A few dressed operators in place of all of T1 and T2: 10 electrons in 8 orbitals of formaldehyde oxide with its C–O2 bond stretched to 1.75 Å

Formaldehyde oxide (CH₂O₂, SMILES C=[O+][O-], with its heavy atoms numbered from the left), with its C–O2 bond stretched from 1.25 to 1.75 Å. It lies in the xy plane. Bond lengths in Å: C–H5 1.08. We keep 10 electrons in 8 atom-centred combinations of RHF/cc-pVDZ orbitals, and freeze the other 14. They are 1 = sp(C→H5), 2 = s(H5), 3 = sp(C→O2), 4 = p(O2→C), 5 = pz(O2), 6 = p(O3), 7 = pz(O3), 8 = pz(C).

H = Σ h_pq E_pq + ½ Σ (pq|rs)(E_pq E_rs − δ_qr E_ps), where E_pq = a_p†a_q + b_p†b_q, and a and b annihilate up and down electrons. Our bounds are for this finite model, defined by these rounded integrals, with h_pq = h_qp, (pq|rs) = (qp|rs) = (rs|pq) and all others zero. Repulsion integrals under 3 were replaced by their mean field. All energies are in millihartree.
h11 = −3475, h22 = −2656, h33 = −3667, h44 = −4430, h55 = −4241, h66 = −4046, h77 = −4036, h88 = −3256, h12 = −410, h13 = −161, h14 = 26, h16 = 3, h23 = −78, h24 = −14, h26 = −2, h34 = −198, h36 = −17, h46 = −73, h57 = −109, h58 = −3, h78 = −11
(11|11) = 828, (11|22) = 512, (11|33) = 595, (11|44) = 298, (11|55) = 272, (11|66) = 183, (11|77) = 181, (11|88) = 607, (22|22) = 808, (22|33) = 357, (22|44) = 220, (22|55) = 209, (22|66) = 145, (22|77) = 145, (22|88) = 377, (33|33) = 706, (33|44) = 406, (33|55) = 354, (33|66) = 230, (33|77) = 226, (33|88) = 565, (44|44) = 892, (44|55) = 758, (44|66) = 370, (44|77) = 362, (44|88) = 306, (55|55) = 810, (55|66) = 360, (55|77) = 363, (55|88) = 282, (66|66) = 787, (66|77) = 710, (66|88) = 193, (77|77) = 789, (77|88) = 191, (88|88) = 600
(12|12) = 16, (13|13) = 53, (18|18) = 70, (23|23) = 9, (28|28) = 5, (34|34) = 11, (38|38) = 56, (45|45) = 48, (46|46) = 5, (57|57) = 3, (67|67) = 39
(11|12) = 12, (11|13) = 14, (11|14) = 10, (11|16) = 8, (11|34) = −5, (11|46) = −4, (11|57) = −3, (11|58) = −13, (11|78) = 8, (22|12) = 29, (22|13) = 7, (22|14) = 6, (22|16) = 4, (22|23) = −33, (22|46) = −3, (22|58) = −4, (33|12) = −16, (33|13) = 24, (33|16) = 4, (33|23) = 25, (33|34) = 16, (33|46) = −7, (33|57) = −3, (33|58) = −3, (33|78) = 7, (44|12) = −5, (44|13) = 19, (44|14) = −15, (44|23) = 15, (44|24) = −4, (44|34) = −15, (44|36) = 4, (44|46) = −17, (44|57) = −5, (44|58) = −10, (55|12) = −3, (55|13) = 17, (55|14) = −12, (55|23) = 12, (55|24) = −3, (55|34) = −18, (55|36) = 3, (55|46) = −10, (55|57) = −4, (55|58) = −13, (66|12) = −4, (66|14) = −8, (66|23) = 9, (66|26) = −4, (66|34) = −3, (66|36) = 8, (66|46) = −3, (66|58) = −3, (77|12) = −3, (77|14) = −8, (77|23) = 8, (77|26) = −4, (77|34) = −3, (77|36) = 7, (77|46) = −3, (77|58) = −3, (88|12) = −7, (88|13) = 8, (88|14) = 6, (88|16) = 4, (88|23) = 13, (88|46) = −4, (88|58) = −9, (88|78) = 8
(12|23) = −5, (13|14) = −4, (13|23) = −4, (13|34) = 3, (15|18) = −4, (18|28) = 3, (18|35) = 3, (18|38) = 29, (18|45) = 3, (28|38) = 3, (34|58) = 3, (35|38) = 5, (38|45) = 8, (45|67) = 3

Can we bound the energy E of the lowest singlet to within 1.5 with a few well-chosen sums of cubic operators? The variational 2-RDM (two-electron reduced density matrix) lower bound, or bootstrap, is a semidefinite program. Its unknowns are the one- and two-body moments (expectation values), and it minimizes ⟨H⟩ under conditions that the true state meets. The moments that it finds, the minimizer, need not be those of any state. They can be taken real, and averaged over spin rotations and the changes of orbitals' signs that leave H unchanged. We start with the sum rules ⟨N⟩ = 10, ⟨E_pq N⟩ = 10⟨E_pq⟩ and ⟨S²⟩ = 0, and with ⟨O†O⟩ ≥ 0 for every O that removes two electrons (the P condition), adds two (Q) or moves one (G). The three-index conditions T1 and T2 are large, so we impose them only on a few chosen operators, such as eigenvectors of their matrices at the current minimizer. Each can give a separate inequality, or a row of a small matrix, which covers their combinations too. At each step we try further conditions, shortlist them by their results, and from that list keep the cheapest that meets the target, or else the cheapest that gains at least three quarters as much as the best.

For orbital 1, say, α1 = a1†a1, β1 = b1†b1, α1′ = 1 − α1, n1 = E11, q1 = n1 − 1, and S1 is its spin. A configuration lists the number of electrons in each orbital. The upper bound comes from a trial state, here the lowest singlet eigenvector, at −23004.02. Its main configurations, with their weights rounded down, are 11112211 13.7%, 11111221 13.2%, 11021221 7.4%, 20111221 6.2%, 20112211 6.1%, 11022211 5.1%. Numbers are computed in floating point unless they are called proved. Proved bounds are rounded outwards. Unproved energies and gains can be off by 1 in their last digit, as we round them so that they add up. Working uses the printed numbers, an expectation value given without working uses the unrounded moments, and a 0 may be a small number rounded.

Step 1. P, Q and G give −23018.25, which leaves a gap of 14.23. We show a few of the moments, rounded, in units of 10⁻⁴. We mostly pick ones that differ a lot from the trial state's, or that a test below depends on.
moment | meaning | trial state | minimizer
S1·S2 | spin correlation of sp(C→H5) and s(H5) | −4237 | −4351
S1·S5 | spin correlation of sp(C→H5) and pz(O2) | −152 | −233
S1·S8 | spin correlation of sp(C→H5) and pz(C) | 272 | 420
S2·S5 | spin correlation of s(H5) and pz(O2) | 142 | 227
S2·S8 | spin correlation of s(H5) and pz(C) | −302 | −467
E31 | an electron from sp(C→H5) to sp(C→O2) | 882 | 889
E46 | an electron from p(O3) to p(O2→C) | 2776 | 2822
Against the trial state, the minimizer changes the terms of H that move no electrons by −20.8. Among the others, it saves most on moving an electron from sp(C→H5) to sp(C→O2) (−1.7), then an electron from p(O3) to p(O2→C) (−1.3), then a pair from sp(C→H5) to sp(C→O2) (−0.7).

Erdahl's T1 condition is ⟨O†O + OO†⟩ ≥ 0 for any sum O of products of three annihilators. The three-body terms cancel. T2 is like T1, but for products of a creator followed by two annihilators.
We count one eigenvector for each spin multiplet, and mark the quartets with a star. T1's lowest eigenvalues are −109, −79, −77, −59, −56, −47, −44, −38, −35, −33. T2's lowest eigenvalues are −244, −205, −189, −161, −155, −142, −131, −122*, −122, −114. The lowest eigenvector of T2 begins 0.54 a5†b8a8 − 0.43 a7†b8a8 − 0.27 b8†b8b5 − 0.20 a8†a8b5 + 0.18 b8†b8b7. These terms carry 62% of its weight, and on their own give ⟨O†O + OO†⟩ = 1114, so the small terms are what makes it negative.

To find the numbered tests, we scan thousands of simple three-index inequalities at the minimizer, and pick a few that it breaks, favouring short ones with a large estimated gain.

(1) This tests the amplitude for moving an electron from s(H5) to sp(C→O2) with the T2 operators u = b1†a1a2, v = b1†a1a3 and w = b8†a2a8, writing (u,v) for ⟨u†v + vu†⟩.
(u,u) = ⟨α1β1′α2 + α1′β1α2′⟩ = ⟨β1 − α1β1 + α1α2 − β1α2⟩ = 5649 − 2730 + 25 − 2926 = 18
(v,v) = ⟨α1β1′α3 + α1′β1α3′⟩ = ⟨β1 − α1β1 + α1α3 − β1α3⟩ = 5649 − 2730 + 2399 − 2330 = 2988
(w,w) = ⟨α2α8β8′ + α2′α8′β8⟩ = ⟨β8 + α2α8 − α2β8 − α8β8⟩ = 4560 + 1840 − 2151 − 361 = 3888
(u,v) = ⟨a3†a2α1 − a3†a2β1⟩ = −173 − 20 = −193
(u,w) = ⟨a1†b8†b1a8⟩ = −280
(v,w) = 0
For O = 16u + v + w, (O,O) = 256(18) + 2988 + 3888 + 32(−193) + 32(−280) + 2(0) = −3652, which is impossible. The trial state gives 4065.

T2′ extends T2 by letting each of its two squares add its own single annihilators, on any of the same orbitals, to O. Three sets in braces give the orbitals for each of O's three factors. Eigenvectors halfway to the trial state are taken at the mean of its moments and the minimizer's.
A condition's cost is its number of Lagrange multipliers: one for an equation or inequality, and r(r + 1)/2 for each spin block with r rows, which makes 6304 for P, Q and G. Its gain is the rise in the bound when we add it and solve again.
To search for good orbitals for a type of condition, we estimate the gains of many choices, solve with up to three of the most promising, and list the best. Other candidates may just take the orbitals of a numbered test. In all we solve with 12 conditions, and list 11.
condition | cost | gain
lowest T1 eigenvector | 1 | 0.46
(1) with any coefficients | 6 | 0.21
8 lowest T1 eigenvectors as separate inequalities | 8 | 1.29
8 lowest T2 eigenvectors as separate inequalities | 8 | 1.24
16 lowest T2 eigenvectors as separate inequalities | 16 | 2.22
8 lowest T1 eigenvectors halfway to the trial state as one matrix | 29 | 1.84
8 lowest T2 eigenvectors as one matrix | 29 | 1.66
8 lowest T2 eigenvectors halfway to the trial state as one matrix | 29 | 2.04
8 lowest T1 eigenvectors as one matrix | 36 | 1.80
T2 on {5,7,8}†{2}{1,2,3} | 141 | 0.29
T2′ on the commutators [H, a_p] | 300 | 0.00
We keep the 16 lowest T2 eigenvectors as separate inequalities, and the gap falls to 12.01.

Step 2.
moment | meaning | trial state | minimizer
S1·S2 | spin correlation of sp(C→H5) and s(H5) | −4237 | −4331
S1·S8 | spin correlation of sp(C→H5) and pz(C) | 272 | 390
S2·S8 | spin correlation of s(H5) and pz(C) | −302 | −420
E31 | an electron from sp(C→H5) to sp(C→O2) | 882 | 885
E46 | an electron from p(O3) to p(O2→C) | 2776 | 2812

T1's lowest eigenvalues are −68, −66, −58, −56, −48, −44, −42, −39, −34, −34*. T2's lowest eigenvalues are −140, −117, −114, −104, −102, −92, −91, −89, −87, −83. The lowest eigenvector of T2 begins 0.21 a5†b8a3 − 0.21 a7†b8a3 + 0.18 a1†b3a3 + 0.17 a8†b5a3 − 0.16 a8†b5a4. These terms carry 18% of its weight, and on their own give ⟨O†O + OO†⟩ = 111.

(2) This tests the amplitude for moving two electrons from sp(C→H5) and p(O3) to s(H5) with the T2 operators u = b1†a1a2, v = b2†a1a6 and w = b8†a2a8.
(u,u) = ⟨α1β1′α2 + α1′β1α2′⟩ = ⟨β1 − α1β1 + α1α2 − β1α2⟩ = 15
(v,v) = ⟨α1β2′α6 + α1′β2α6′⟩ = ⟨α1 − α1β2 − α1α6′ + β2α6′⟩ = 2680
(w,w) = ⟨α2α8β8′ + α2′α8′β8⟩ = ⟨β8 + α2α8 − α2β8 − α8β8⟩ = 3894
(u,v) = ⟨−a2†b2†b1a6⟩ = −135
(u,w) = ⟨a1†b8†b1a8⟩ = −260
(v,w) = 0
For O = 17u + v + w, (O,O) = 289(15) + 2680 + 3894 + 34(−135) + 34(−260) + 2(0) = −2521, which is impossible. The trial state gives 5896.

condition | cost | gain
lowest T1 eigenvector | 1 | 0.16
(2) with any coefficients | 6 | 0.08
8 lowest T1 eigenvectors as separate inequalities | 8 | 0.77
8 lowest T2 eigenvectors as separate inequalities | 8 | 0.83
8 lowest T1 eigenvectors as one matrix | 36 | 1.03
8 lowest T2 eigenvectors as one matrix | 36 | 0.98
8 lowest T2 eigenvectors halfway to the trial state as one matrix | 36 | 1.50
16 lowest T1 eigenvectors as one matrix | 121 | 1.44
8 lowest T2 eigenvectors in one matrix with those kept | 256 | 1.85
We keep the 8 lowest T2 eigenvectors halfway to the trial state as one matrix, and the gap falls to 10.51.

Step 3.
moment | meaning | trial state | minimizer
S1·S2 | spin correlation of sp(C→H5) and s(H5) | −4237 | −4309
S1·S8 | spin correlation of sp(C→H5) and pz(C) | 272 | 341
S2·S8 | spin correlation of s(H5) and pz(C) | −302 | −397
E31 | an electron from sp(C→H5) to sp(C→O2) | 882 | 898
E46 | an electron from p(O3) to p(O2→C) | 2776 | 2806

T1's lowest eigenvalues are −64, −55, −49, −42, −38, −37, −30, −29, −29*, −28. T2's lowest eigenvalues are −120, −105, −92, −87, −82, −71, −69, −67, −66, −64*. The lowest eigenvector of T2 begins 0.52 a3†b8a8 − 0.27 a2†b8a8 − 0.27 a4†b8a8 + 0.23 a1†b8a8 + 0.21 a6†b8a8. These terms carry 51% of its weight, and on their own give ⟨O†O + OO†⟩ = 239.

(3) This tests the amplitude for moving an electron from s(H5) to sp(C→O2) with the T1 operators u = a1a2a8, v = a1a3a8 and w = a2a6a8.
(u,u) = ⟨α1α2α8 + α1′α2′α8′⟩ = ⟨1 − α1 − α2 − α8 + α1α2 + α1α8 + α2α8⟩ = 1
(v,v) = ⟨α1α3α8 + α1′α3′α8′⟩ = ⟨1 − α1 − α3 − α8 + α1α3 + α1α8 + α3α8⟩ = 2544
(w,w) = ⟨α2α6α8 + α2′α6′α8′⟩ = ⟨α6′ − α2α6′ + α2α8 − α6′α8⟩ = 1930
(u,v) = ⟨−a3†a2 + a3†a2α1 + a3†a2α8⟩ = −189
(u,w) = ⟨a1†a6 − a1†a6α2 − a1†a6α8⟩ = 141
(v,w) = ⟨a1†a3†a6a2⟩ = −718
For O = 17u + v − w, (O,O) = 289(1) + 2544 + 1930 + 34(−189) − 34(141) − 2(−718) = −5021, which is impossible. The trial state gives 1446. Mixing in 5021/6467 ≈ 78% of the trial state would repair it, so alone it can close at most that much of the gap.

condition | cost | gain
lowest T1 eigenvector | 1 | 0.28
(3) alone | 1 | 0.14
8 lowest T1 eigenvectors as separate inequalities | 8 | 0.60
8 lowest T2 eigenvectors as separate inequalities | 8 | 0.90
16 lowest T1 eigenvectors as separate inequalities | 16 | 0.81
8 lowest T1 eigenvectors as one matrix | 36 | 0.77
8 lowest T2 eigenvectors as one matrix | 36 | 1.02
8 lowest T2 eigenvectors halfway to the trial state as one matrix | 36 | 1.50
T2 on {5,7,8}†{1,2}{1,2} | 84 | 0.07
8 lowest T2 eigenvectors in one matrix with those kept | 468 | 1.91
We keep the 8 lowest T2 eigenvectors halfway to the trial state as one matrix, and the gap falls to 9.01.

Step 4.
moment | meaning | trial state | minimizer
q8 | excess electrons in pz(C) | −831 | −1007
S1·S2 | spin correlation of sp(C→H5) and s(H5) | −4237 | −4296
S2·S6 | spin correlation of s(H5) and p(O3) | −6 | 16
S7·S8 | spin correlation of pz(O3) and pz(C) | −2776 | −2622
E46 | an electron from p(O3) to p(O2→C) | 2776 | 2895
Against the trial state, the minimizer changes the terms of H that move no electrons by −14.3. Among the others, it saves most on moving an electron from p(O3) to p(O2→C) (−3.1), then an electron from sp(C→H5) to sp(C→O2) (−1.1).

T1's lowest eigenvalues are −51, −44, −40, −36, −30, −30, −28, −26*, −24, −23. T2's lowest eigenvalues are −78, −76, −72, −68, −67, −64, −62, −62*, −60, −60. The lowest eigenvector of T2 begins 0.29 a8†b8a8 − 0.21 a1†a8b2 − 0.20 a2†a8b1 + 0.19 a5†b8a8 − 0.19 a5†a8b5. These terms carry 24% of its weight, and on their own give ⟨O†O + OO†⟩ = 457.

(4) This tests the amplitude for moving an electron from p(O3) to sp(C→H5) with the T1 operators u = a1a2b6, v = a1a3b6 and w = a2a6b6.
(u,u) = ⟨α1α2β6 + α1′α2′β6′⟩ = ⟨β6′ + α1α2 − α1β6′ − α2β6′⟩ = 716 + 27 − 390 − 340 = 13
(v,v) = ⟨α1α3β6 + α1′α3′β6′⟩ = ⟨β6′ + α1α3 − α1β6′ − α3β6′⟩ = 716 + 2424 − 390 − 224 = 2526
(w,w) = ⟨α2α6β6 + α2′α6′β6′⟩ = ⟨α2 − α2α6′ − α2β6′ + α6′β6′⟩ = 4337 − 330 − 340 + 10 = 3677
(u,v) = ⟨a3†a2α1 − a3†a2β6′⟩ = −177 − 9 = −186
(u,w) = ⟨−a1†a6α2 + a1†a6β6′⟩ = −(−243) + (−7) = 236
(v,w) = ⟨a1†a3†a6a2⟩ = −730
For O = 18u + v − w, (O,O) = 324(13) + 2526 + 3677 + 36(−186) − 36(236) − 2(−730) = −3317, which is impossible. The trial state gives 3989.

condition | cost | gain
lowest T1 eigenvector | 1 | 0.15
lowest T2 eigenvector | 1 | 0.33
(4) with any coefficients | 6 | 0.03
8 lowest T1 eigenvectors as separate inequalities | 8 | 0.55
8 lowest T2 eigenvectors as separate inequalities | 8 | 0.68
8 lowest T1 eigenvectors as one matrix | 29 | 0.64
8 lowest T1 eigenvectors halfway to the trial state as one matrix | 29 | 0.96
8 lowest T2 eigenvectors as one matrix | 29 | 0.76
T1 on {1,2}{1,2}{2,3,4,6} | 111 | 0.12
8 lowest T2 eigenvectors in one matrix with those kept | 709 | 1.74
We keep the 8 lowest T2 eigenvectors in one matrix with those kept, and the gap falls to 7.27.

Step 5.
moment | meaning | trial state | minimizer
S1·S2 | spin correlation of sp(C→H5) and s(H5) | −4237 | −4281
S2·S4 | spin correlation of s(H5) and p(O2→C) | 56 | 93
S2·S8 | spin correlation of s(H5) and pz(C) | −302 | −354
S3·S5 | spin correlation of sp(C→O2) and pz(O2) | −446 | −506
E31 | an electron from sp(C→H5) to sp(C→O2) | 882 | 910

T1's lowest eigenvalues are −42, −36, −32, −28, −28, −24, −19*, −18, −18, −17. T2's lowest eigenvalues are −54, −49, −47, −46, −44, −41*, −41, −41, −40, −38. The lowest eigenvector of T2 begins 0.25 a1†b3a3 + 0.24 a2†a4b2 − 0.19 a2†b4a2 + 0.18 a4†b4a4 + 0.18 a1†b2a2. These terms carry 22% of its weight, and on their own give ⟨O†O + OO†⟩ = 576.

(5) This tests the amplitude for moving an electron from p(O3) to s(H5) with the T1 operators u = a1a2a8, v = a1a6a8 and w = a2a4a8.
(u,u) = ⟨α1α2α8 + α1′α2′α8′⟩ = ⟨1 − α1 − α2 − α8 + α1α2 + α1α8 + α2α8⟩ = 6
(v,v) = ⟨α1α6α8 + α1′α6′α8′⟩ = ⟨α6′ − α1α6′ + α1α8 − α6′α8⟩ = 2647
(w,w) = ⟨α2α4α8 + α2′α4′α8′⟩ = ⟨1 − α2 − α4 − α8 + α2α4 + α2α8 + α4α8⟩ = 2181
(u,v) = ⟨−a2†a6 + a2†a6α1 + a2†a6α8⟩ = 114
(u,w) = ⟨a4†a1 − a4†a1α2 − a4†a1α8⟩ = −100
(v,w) = ⟨a2†a4†a6a1⟩ = 705
For O = 15u − v + w, (O,O) = 225(6) + 2647 + 2181 − 30(114) + 30(−100) − 2(705) = −1652, which is impossible. The trial state gives 2239. So alone it can close at most 1652/3891 ≈ 42% of the gap.

condition | cost | gain
lowest T1 eigenvector | 1 | 0.13
(5) alone | 1 | 0.03
8 lowest T1 eigenvectors as separate inequalities | 8 | 0.39
8 lowest T2 eigenvectors as separate inequalities | 8 | 0.45
16 lowest T1 eigenvectors as separate inequalities | 16 | 0.47
8 lowest T1 eigenvectors as one matrix | 29 | 0.40
8 lowest T2 eigenvectors as one matrix | 29 | 0.49
16 lowest T2 eigenvectors as one matrix | 108 | 0.62
8 lowest T2 eigenvectors in one matrix with those kept | 1000 | 0.77
We keep the 16 lowest T2 eigenvectors as one matrix, and the gap falls to 6.65.

Step 6.
moment | meaning | trial state | minimizer
S2·S4 | spin correlation of s(H5) and p(O2→C) | 56 | 95
S3·S5 | spin correlation of sp(C→O2) and pz(O2) | −446 | −501
S4·S5 | spin correlation of p(O2→C) and pz(O2) | 274 | 316
E46 | an electron from p(O3) to p(O2→C) | 2776 | 2816
E81² | a pair from sp(C→H5) to pz(C) | −56 | −131

T1's lowest eigenvalues are −22, −22, −18, −17, −15, −14*, −11, −11, −11, −8.2. T2's lowest eigenvalues are −34, −34, −34, −30, −28, −28, −27, −27, −26*, −25.

We solve with 10 conditions, and list 9.
condition | cost | gain
lowest T1 eigenvector | 1 | 0.07
8 lowest T1 eigenvectors as separate inequalities | 8 | 0.27
8 lowest T2 eigenvectors as separate inequalities | 8 | 0.40
16 lowest T2 eigenvectors as separate inequalities | 16 | 0.42
8 lowest T1 eigenvectors as one matrix | 29 | 0.34
8 lowest T1 eigenvectors halfway to the trial state as one matrix | 29 | 0.50
8 lowest T2 eigenvectors as one matrix | 36 | 0.45
T2 on {5,7}†{1,2}{1,2,3} | 157 | 0.00
8 lowest T2 eigenvectors in one matrix with those kept | 1785 | 0.99
We keep the 8 lowest T2 eigenvectors in one matrix with those kept, and the gap falls to 5.66.

We stop here, at our limit of six steps.

These six additions cost 2690, and fall short of the target. Leaving out each addition in turn would lose 0.00, 0.00, 0.00, 0.00, 0.00 and 0.99. For comparison, P, Q and G would leave 7.44 with all of T1 at a cost of 15792, or 1.27 with all of T2′ at a cost of 164856.

For the conditions that we kept, the Lagrange multipliers write H as a constant plus terms with nonnegative expectation values (a sum-of-squares certificate, too long to print). Rounding them and the trial state, checking in exact arithmetic and rounding the result outwards proves −23009.68 ≤ E ≤ −23004.01.
Evaluating the certificate in the trial state shows where the remaining gap is, rounded so as to add up: 0.14 in P, 0.75 in Q, 2.07 in G and 2.70 in step 6's addition. The other conditions have under 0.01 each.